Bounds on ground-state correlations in the t–J model on the dimerized zigzag ladder at n = 1/3

Spin-½ electrons move on an infinite one-dimensional lattice with sites A and B in each cell, and the operators c are projected so that no site is doubly occupied. Each cell's bonds, with the far end's cell offset in brackets, are of three types:
  α (strong): A–B, with t = 1, J = 0.3
  β (weak): B–A(1), with t = 0.3, J = 0.03
  γ (second neighbours): A–A(1), B–B(1), with t = −0.3, J = 0.03
Each site has four bonds.

  H = Σ_bonds [−t T_ij + J(S_i·S_j − (1/4) n_i n_j)],

with T_ij = Σ_σ (c†_iσ c_jσ + h.c.), n_i = n_i↑ + n_i↓ and S_i the spin at i. There are n = 1/3 electrons per site, or 2/3 per cell, and e is the ground-state energy per site. What can be proved about ⟨S(A0)·S(A1)⟩ and ⟨n(B0) n(A1)⟩ and about other local means, in any ground state averaged over the translations and point symmetries of H? Sites are named by position, so B1 is site B of cell 1.

Bounds and proved ranges are rounded outwards (lower ends down, upper ends up), and a tiny safety margin can shift even round values. Percentages and ratios come from the printed numbers.

Averaging also over spin rotations changes none of the means bounded here. The state's expectation values (moments) have the given density, and obey four more kinds of constraint. Minimizing and maximizing a mean over all symmetric moments that do so is a semidefinite program, whose dual certifies the range.

Positivity: ⟨O†O⟩ ≥ 0 for every O on one bond, and for all linear combinations of the following. Operators are taken from windows: those of radius 0 to 4, counted in bonds, around the site A0 hold 1, 5, 9, 13 and 17 sites. The largest supplies c_i. That of radius 1 supplies S_i; n_i; c†_i c_j; c_i c_j; ñ_i c_j; S_i c_j; S_i S_j; S_i c_l; ñ_i c_l. Here a pair i, j is a bond; l is two bonds from i; ñ_i = n_i − 2/3. Adjoints and all spin components are included. Positivity is also imposed for all O on the sites A0 B0 A1 B1 A2. These involve 712 moments and give e ≥ −0.39732.

Energy: a ground state lies below every trial state. Uncorrelated sites, filled at random, have energy −13/2400. A Fermi sea with one fixed spin direction on each site (a net spin of 0.17 per site) gives e ≤ −0.38419. Matrix-product states of bond dimension 16, 40 and 100 give e ≤ −0.38687, −0.38730 and −0.38737. So the moments' energy is held below −0.38737.

Stationarity: ⟨[H, O]⟩ = 0 for every number-conserving O. A search among O of low degree gave ten independent equations with no new moments, raising the bound to −0.39724. An example follows. We write S_ij = ½ c†_i σ c_j + h.c. (σ being the Pauli matrices).
O = Σ_σ c†_iσ c_jσ − h.c., with i = A2, j = A1, gives after merging equivalent terms
  −0.3⟨T(A1,B1)⟩ − ⟨T(A1,B2)⟩ + ⟨T(B1,A2)⟩ + 0.3⟨T(B0,A2)⟩ − 0.5⟨n(A1) T(B1,A2)⟩ + 0.0675⟨n(B1) T(A1,A2)⟩ + 0.15⟨n(A2) T(A1,B1)⟩ + 2⟨S(A1)·S(B1,A2)⟩ − 0.27⟨S(B1)·S(A1,A2)⟩ − 0.6⟨S(A2)·S(A1,B1)⟩ + 0.5⟨n(A2) T(A1,B2)⟩ − 0.075⟨n(B2) T(A1,A2)⟩ − 2⟨S(A2)·S(A1,B2)⟩ + 0.3⟨S(B2)·S(A1,A2)⟩ + 0.0075⟨n(A0) T(A1,A2)⟩ − 0.0075⟨n(A2) T(A0,A1)⟩ − 0.03⟨S(A0)·S(A1,A2)⟩ + 0.03⟨S(A2)·S(A0,A1)⟩ + 0.0075⟨n(B0) T(A1,A2)⟩ − 0.15⟨n(A1) T(B0,A2)⟩ − 0.03⟨S(B0)·S(A1,A2)⟩ + 0.6⟨S(A1)·S(B0,A2)⟩ = 0.

Stability: the state is a ground state of H − μN for some chemical potential μ, so ⟨O†[H − μN, O]⟩ ≥ 0. This is imposed for linear combinations of one-site operators from the window of radius 1. Since μ is unknown, they have to conserve N. For Hermitian O it is the sum rule ⟨[O, [H, O]]⟩ ≥ 0:
  O = n(A1) gives ⟨T(A1,B1)⟩ − 0.6⟨T(A1,A2)⟩ + 0.3⟨T(B0,A1)⟩ ≥ 0;
  O = Sᶻ(A1) gives 0.25⟨T(A1,B1)⟩ − 0.2⟨S(A1)·S(B1)⟩ − 0.15⟨T(A1,A2)⟩ − 0.04⟨S(A1)·S(A2)⟩ + 0.075⟨T(B0,A1)⟩ − 0.02⟨S(B0)·S(A1)⟩ ≥ 0.

The table has the proved ranges as constraints are added, and then as some are weakened again.
constraints | ⟨S(A0)·S(A1)⟩ | ⟨n(B0) n(A1)⟩ | seconds
single bonds and energy | −0.251 to 0.084 | 0.0000 to 0.3334 | <0.1
positivity and energy | −0.064 to 0.026 | 0.0653 to 0.1472 | 3
+ stationarity | −0.060 to 0.024 | 0.0882 to 0.1209 | 3
+ stability | −0.060 to 0.024 | 0.0882 to 0.1209 | 3
no energy ceiling | −0.167 to 0.083 | 0.0000 to 0.3334 | 2
no energy ceiling and no stability | −0.167 to 0.084 | 0.0000 to 0.3334 | 2
For ⟨S(A0)·S(A1)⟩, stationarity narrows the range by 6.7%. With no ceiling it is 3.0 times as wide. For ⟨n(B0) n(A1)⟩, stationarity narrows the range by 60%. With no ceiling it is 10 times as wide.

With all constraints, the proved ranges are these, beside uncertified values.
mean | bonds apart | proved range | best trial state | mean field
⟨T(A0,B0)⟩ | 1 | 0.600 to 0.654 | 0.645 | 0.647
⟨T(A0,A1)⟩ | 1 | −0.420 to −0.289 | −0.338 | −0.276
⟨T(B0,A1)⟩ | 1 | −0.331 to −0.142 | −0.266 | −0.146
⟨T(A0,A2)⟩ | 2 | −0.225 to 0.282 | 0.129 | −0.138
⟨T(A0,B1)⟩ | 2 | −0.496 to −0.374 | −0.396 | −0.395
⟨S(A0)·S(A1)⟩ | 1 | −0.060 to 0.024 | −0.039 | 0.023
⟨S(B0)·S(A1)⟩ | 1 | −0.074 to 0.029 | −0.045 | 0.026
⟨S(A0)·S(B0)⟩ | 1 | −0.013 to 0.005 | −0.004 | 0.002
⟨S(B0)·S(A2)⟩ | 2 | −0.101 to 0.038 | −0.012 | 0.026
⟨S(A0)·S(B1)⟩ | 2 | −0.066 to 0.019 | −0.041 | 0.018
⟨n(B0) n(A1)⟩ | 1 | 0.0882 to 0.1209 | 0.1073 | 0.1058
⟨n(A0) n(B0)⟩ | 1 | 0.003 to 0.026 | 0.008 | 0.007
⟨n(A0) n(A1)⟩ | 1 | 0.067 to 0.098 | 0.088 | 0.092
⟨n(A0) n(B1)⟩ | 2 | 0.043 to 0.094 | 0.079 | 0.072
⟨n(A0) n(A2)⟩ | 2 | 0.045 to 0.149 | 0.106 | 0.106
⟨n(B0) n(A2)⟩ | 2 | 0.033 to 0.163 | 0.106 | 0.103

The sign of the spin correlation is left open for ⟨S(A0)·S(A1)⟩, ⟨S(B0)·S(A1)⟩, ⟨S(A0)·S(B0)⟩, ⟨S(B0)·S(A2)⟩ and ⟨S(A0)·S(B1)⟩. The ranges prove, for instance, ⟨n(B0) n(A1)⟩ > ⟨n(A0) n(B0)⟩ and ⟨n(A0) n(A1)⟩ > ⟨n(A0) n(B0)⟩. They exclude the mean-field value of ⟨T(A0,A1)⟩. The energy itself is known to 2.6% of the 0.38195 gained over the uncorrelated sites: −0.39724 ≤ e ≤ −0.38737.